The lowest energy per electron in the attractive Hubbard model on the zigzag ladder

Spin-½ electrons move on an infinite one-dimensional lattice. The bonds are of two types:
  α (first neighbours): j–(j+1)
  β (second neighbours): j–(j+2)
Each site has four bonds.

  H = −Σ_bonds t T_ij + Σ_sites U d_i,

with T_ij = Σ_σ (c†_iσ c_jσ + h.c.), n_i = n_i↑ + n_i↓ and d_i = n_i↑ n_i↓. Here t = 1 and U = −6. What is the least x = x_c for which H + xN ≥ 0 at every electron number N? Then −x_c is the infimum of the energy per electron.

Bounds are rounded outwards (lower ones down, upper ones up), and Lanczos's values of Δ up; a tiny safety margin can shift even round values. Percentages come from the printed bounds.

A lower bound on x_c. A pair of energy Δ shows that x_c ≥ −Δ/2. The one-electron band is ε = −2 cos k − 2 cos 2k. Apply c†_i↑ c†_i↓, summed over the cells R with phase exp(ikR) at k = 0, to the empty lattice. Lanczos's recursion from this state has the diagonal elements −6, −3, −1, −30/13, ≈−1.3754 and squared couplings 16, 11, 104/11, 17140/1859. Numbers marked ≈ are rounded from exact fractions, which the later steps use. Two vectors give Δ = −4.5 − √(2.25 + 16) ≤ −8.7720, and further ones −9.2523, −9.3484 and −9.3709.
A larger basis has every configuration, up to translation, that H reaches in a few steps from a pair within one site. With 49 of them, the lowest Δ is about −9.379 at k = 0, −8.877 at π/6, −7.669 at π/3, −6.633 at π/2, −6.525 at 2π/3, −6.967 at 5π/6 and −7.211 at π. At k = 0 the proved bounds are:
steps | configurations | x_c is at least
1 | 5 | 4.4026
2 | 9 | 4.6340
3 | 13 | 4.6776
4 | 17 | 4.6869
6 | 25 | 4.6895
9 | 37 | 4.6897
Going on to 49 configurations adds nothing at this precision.
One electron at k = 0 has energy at most −4.0000, so x_c ≥ 4, which is no better.

An upper bound. Spread the terms of one cell of H + xN over equivalent places in a cluster operator h, or in several (I, II, …). The whole is then a positive sum of symmetric copies of these, so if the empty state is lowest in each, it is an exact ground state. The table has the least x for which this was proved, with each type of term's total shared equally and with the shares optimized. In equal sharing, each of several clusters counts once for every symmetric copy that it has per cell.
row | sites | bonds | equal weights | optimized | excess over 4.6897 | seconds
(a) | 0 1; 0 2 | 1α; 1β | 5.773 | 5.773 | 23% | <0.1
(b) | 0 1 2 | 2α 1β | 5.535 | 5.373 | 15% | <0.1
(c) | 0 1 2 3 | 3α 2β | 5.254 | 5.163 | 10% | <0.1
(d) | 0 1 2 3 4 | 4α 3β | 5.259 | 5.001 | 6.6% | <0.1
(e) | 0 1 2 3 4 5 | 5α 4β | 5.231 | 4.912 | 4.7% | 0.2
(f) | 0 1 2 3 4 5 6 | 6α 5β | 5.199 | 4.845 | 3.3% | 1

Row (a), with sites numbered from 1 as listed, has bonds α 12 in I and β 12 in II. At x = 5.78, take
  h on I = −T_12 − 3(d_1 + d_2)/2 + 2.89(n_1 + n_2)/2.
  h on II = −T_12 − 3(d_1 + d_2)/2 + 2.89(n_1 + n_2)/2.
With 1, 2, … electrons the lowest levels are all positive: about 0.45, 0.004, 1.84, 2.78 on I; 0.45, 0.004, 1.84, 2.78 on II. So x_c ≤ 5.78. The table's 5.773 has a separate certificate, not shown, with less rounded coefficients.

Row (b) has bonds α 12 23, β 13. At x = 5.38, take
  h = −(T_12 + T_23)/2 − T_13 − 5.186(d_1 + d_3)/2 − 0.814 d_2 + 4.377(n_1 + n_3)/2 + 1.003 n_2.
The levels are all positive: about 0.38, 0.005, 1.27, 1.86, 4.16, 4.76. So x_c ≤ 5.38. The table's 5.373 has a separate certificate.

Row (d) has bonds α 12 23 34 45, β 13 24 35. At x = 5.01, take
  h = −(T_23 + T_34)/2 − (T_13 + T_35)/2 − (d_1 + d_5)/2 − (d_2 + d_4)/2 − 4 d_3 + 1.004(n_1 + n_5)/2 + 1.004(n_2 + n_4)/2 + 3.002 n_3.
The levels are all positive: about 0.15, 0.004, 0.38, 0.43, 0.83, 0.87, 1.30, 1.33, 3.40, 4.02. So x_c ≤ 5.01. The table's 5.001 has a separate certificate.

Row (e) has bonds α 12 23 34 45 56, β 13 24 35 46. At x = 4.92, take
  h = −0.045(T_12 + T_56)/2 − 0.482(T_23 + T_45)/2 − 0.473 T_34 − 0.485(T_13 + T_46)/2 − 0.515(T_24 + T_35)/2 − 0.297(d_1 + d_6)/2 − 1.342(d_2 + d_5)/2 − 4.361(d_3 + d_4)/2 + 0.407(n_1 + n_6)/2 + 1.168(n_2 + n_5)/2 + 3.345(n_3 + n_4)/2.
The levels are all positive: about 0.09, 0.003, 0.15, 0.20, 0.43, 0.53, 0.89, 0.96, 1.91, 2.21, 3.58, 3.84. So x_c ≤ 4.92. The table's 4.912 has a separate certificate.

Row (f) is best, and equal weights reach only 5.199. Result: 4.6897 ≤ x_c ≤ 4.845. So no larger complex can lie more than 0.1553 per electron below the best of the trial states. The upper bound comes from row (f), by a separate certificate that is not shown.